Two-mode Dicke model of 2 + 1 qubits

Qubits with Pauli matrices X, Y, Z form groups of N = 2 and 1, and Σₛ sums over group s. They couple to two untruncated modes through q = a + a†, q′ = b + b† and yₛ = ΣₛXᵢ/√Nₛ. In units of a's quantum,
H = a†a + b†b + 0.25Σ₁Zᵢ + 0.75Σ₂Zᵢ + 0.5qy₁ + 0.25qy₂ − 0.25q′y₁ + 0.25q′y₂.
Enclose the ground energy E over all spin sectors, and ⟨q²⟩.

Bounds are rounded outwards (lower ones down, upper ones up), and product states' energies are rounded up. Gaps come from the printed numbers.

With |A|² = A†A, a†a = |a − a†|²/4 + q²/4 − 1/2, so the commuting coordinates x = (q, q′, y₁, y₂) have the potential xᵀKx/4, with K = [1, 0, 1, 0.5; 0, 1, −0.5, 0.5; 1, −0.5, 0, 0; 0.5, 0.5, 0, 0]. The qubits' splittings are Δ = 0.5, 1.5. If each group were an oscillator (Holstein–Primakoff), the squared frequencies would be the eigenvalues of diag(1, 1, 0.5, 1.5)(K + diag(0, 0, 0.5, 1.5)), so z⁴ − 4.5z³ + 5.1875z² − 0.65625z − 0.609375 = 0 and z ≈ −0.261, 0.586, 1.48, 2.70. A negative root means that ⟨X⟩ = 0 is unstable at large N, so there is no estimate. A product state with ⟨X⟩ = 0.924, 0.304, and each mode in its best Gaussian state, gives E ≤ −1.500. Ritz's method on 2976 permutation-symmetric states about ⟨X⟩ = 0 gives E ≤ −1.631, a gain of C ≈ 0.131.

From below, subtract |A|²/4 for one operator A on each mode and each qubit, as if the ground state were a Gaussian in x.
For a: A = (a − a†) + 0.913q − 0.004q′ + 0.896y₁ + 0.22y₂. Its commutator leaves (0.913 − 1)/2 = −0.0435.
For b: A = (b − b†) − 0.004q + 0.961q′ − 0.404y₁ + 0.211y₂. Its commutator leaves (0.961 − 1)/2 = −0.0195.
For a qubit of group 1: A = −icY + 1.16(X − y₁/√2) + (0.325q − 0.146q′ + 0.607y₁ − 0.025y₂)/√2. Its own X has the weight 1.16 + (0.607 − 1.16)/2 = 0.8835, so c = 0.5/0.8835 ≈ 0.56593 makes the commutator supply 0.25Z. In the sum over the group, Σ(X − y/√N)² = N − y² and its cross terms cancel, so the group costs 2(c² + 1.16²)/4 ≤ 0.833.
For the single qubit: A = −icY + 0.241q + 0.231q′ − 0.076y₁ + 1.271y₂, with c = 1.5/1.271. Adding 1.309²(y₂² − 1)/4 = 0 makes its cost (c² + 1.309²)/4 ≤ 0.777.
Let W's rows be the linear forms in x that end each A. What is left of K is
K + diag(0, 0, 1.16², 1.309²) − WᵀW = [0.002709, −0.000725, 0.001377, 0.001798; −0.000725, 0.001786, −0.001994, 0.000858; 0.001377, −0.001994, 0.005343, −0.000105; 0.001798, 0.000858, −0.000105, 0.004494].
That is positive semidefinite, with the nonzero pivots 0.0027, 0.0016, 0.0030, 0.0021, so E ≥ −0.0435 − 0.0195 − 0.833 − 0.777 = −1.673.

With more digits, and with parts of W left out:
restriction | lower bound | gap/C | time
no x in the modes' A (adiabatic) | −2.501 | 6.6 | 20 ms
W diagonal | −2.497 | 6.6 | 20 ms
no q or q′ in the qubits' A | −1.792 | 1.2 | 20 ms
no y in the modes' A | −1.980 | 2.7 | 20 ms
no restriction | −1.669 | 0.29 | 20 ms

Re-optimized squares give H + 0.05q² ≥ −1.546 and H − 0.05q² ≥ −1.852. Subtracting E ≤ −1.631 and dividing shows 1.7 ≤ ⟨q²⟩ ≤ 4.42 in the ground state, where a's vacuum has 1.

With one thing changed, and C taken afresh in each row:
change | product state's ⟨X⟩ | its energy | oscillator estimate | E | gap/C
mode–qubit couplings × 0.25 | 0, 0 | −1.250000 | −1.266868 | [−1.266570, −1.266519] | 0.0031
× 0.5 | 0, 0 | −1.2500 | −1.3312 | [−1.3222, −1.3209] | 0.018
× 0.75 | 0.719, 0.116 | −1.283 | unstable | [−1.441, −1.430] | 0.075
× 1.5 | 0.987, 0.731 | −2.399 | unstable | [−2.551, −2.466] | 1.3
× 2 | 0.996, 0.907 | −3.890 | unstable | [−4.012, −3.920] | 3.1
each N × 4 | 0.924, 0.304 | −6.002 | unstable | [−6.151, −6.075] | 1.0
each N × 20 | 0.924, 0.304 | −30.010 | unstable | [−30.151, −30.080] | 1.0